A relativistic kinetic energy with a linear potential in two dimensions

(a) A particle in two dimensions has H = √(p² + M²) + V with M = 1/2 and V = r/2 (ħ = c = 1). Enclose its lowest energy E₀ with angular momentum ℓ = 1.
(b) As in (a), with M = 1.

Bounds are rounded outwards (lower ones down, upper ones up). Gaps and percentages come from the rounded numbers as printed.

(a) Writing ψ = re^(iθ)f(r) makes f a radial function in 4 dimensions, on which |p| acts as it does there. As e^(−t|p|) preserves positivity, Barta's |p| ≥ (|p|φ)/φ holds for φ > 0. On the Poisson kernel b(b² + r²)^(−5/2), and on its integral over b, |p| acts as −∂/∂b. By Cauchy–Schwarz, √(p² + M²) ≥ k|p| + M√(1 − k²) for 0 ≤ k ≤ 1.

φ = (9/4 + r²)^(−3/2) gives |p| ≥ (9/2)/(9/4 + r²). With k = 12/13 and U = V + (12/13)((9/2)/(9/4 + r²)),
  (4r² + 9)(U − 331/200) = 2r³ − 331r²/50 + 9r/2 + 4473/2600 = 2r(r − 9/5)² + (29/50)(r − 99/58)² + 288/9425 ≥ 0
so E₀ ≥ 331/200 + 5/26 = 4803/2600 > 1.847.

φ = (441/100 + r²)^(−5/2) gives |p| ≥ (42/5 − 10r²/21)/(441/100 + r²). With k = 12/13 and U = V + (12/13)((42/5 − 10r²/21)/(441/100 + r²)),
  (100r² + 441)(U − 17/10) = 50r³ − 19470r²/91 + 441r/2 + 3339/130 = (r − 11/5)²(50r + 459/91) + r² + 631r/910 + 5787/4550 ≥ 0
so E₀ ≥ 17/10 + 5/26 = 123/65 > 1.892.

Upper bound. The state f = e^(−a²r²/2) has ⟨H⟩ ≤ √(2a² + 1/4) + 3√π/(8a), by concavity of the root. That is least near a = 0.723, and a = 2/3 gives E₀ ≤ √41/6 + 9√π/16 < 2.065.

So 1.892 ≤ E₀ ≤ 2.065, a gap of 12% of the height above M + min V (1.50). Numerically (uncertified) E₀ ≈ 2.0027. On the same scale the lower bounds 1.847 and 1.892 miss it by 10% and 7.4%, and the upper by 4.2%.

(b) φ = (9/4 + r²)^(−3/2) gives |p| ≥ (9/2)/(9/4 + r²). With k = 4/5 and U = V + (4/5)((9/2)/(9/4 + r²)),
  (4r² + 9)(U − 77/50) = 2r³ − 154r²/25 + 9r/2 + 27/50 = 2r(r − 8/5)² + (6/25)(r − 3/2)² + r/10 ≥ 0
so E₀ ≥ 77/50 + 3/5 = 107/50 = 2.14.

φ = (4 + r²)^(−5/2) gives |p| ≥ (8 − r²/2)/(4 + r²). With k = 4/5 and U = V + (4/5)((8 − r²/2)/(4 + r²)),
  (r² + 4)(U − 8/5) = r³/2 − 2r² + 2r = (1/2)r(r − 2)² ≥ 0
so E₀ ≥ 8/5 + 3/5 = 11/5 = 2.2.

Upper bound. The state f = e^(−a²r²/2) has ⟨H⟩ ≤ √(2a² + 1) + 3√π/(8a), by concavity of the root. That is least near a = 0.793, and a = 3/4 gives E₀ ≤ √34/4 + √π/2 < 2.344.

So 2.200 ≤ E₀ ≤ 2.344, a gap of 11% of the height above M + min V (1.31). Numerically (uncertified) E₀ ≈ 2.3060. On the same scale the lower bounds 2.140 and 2.200 miss it by 13% and 8.1%, and the upper by 2.9%.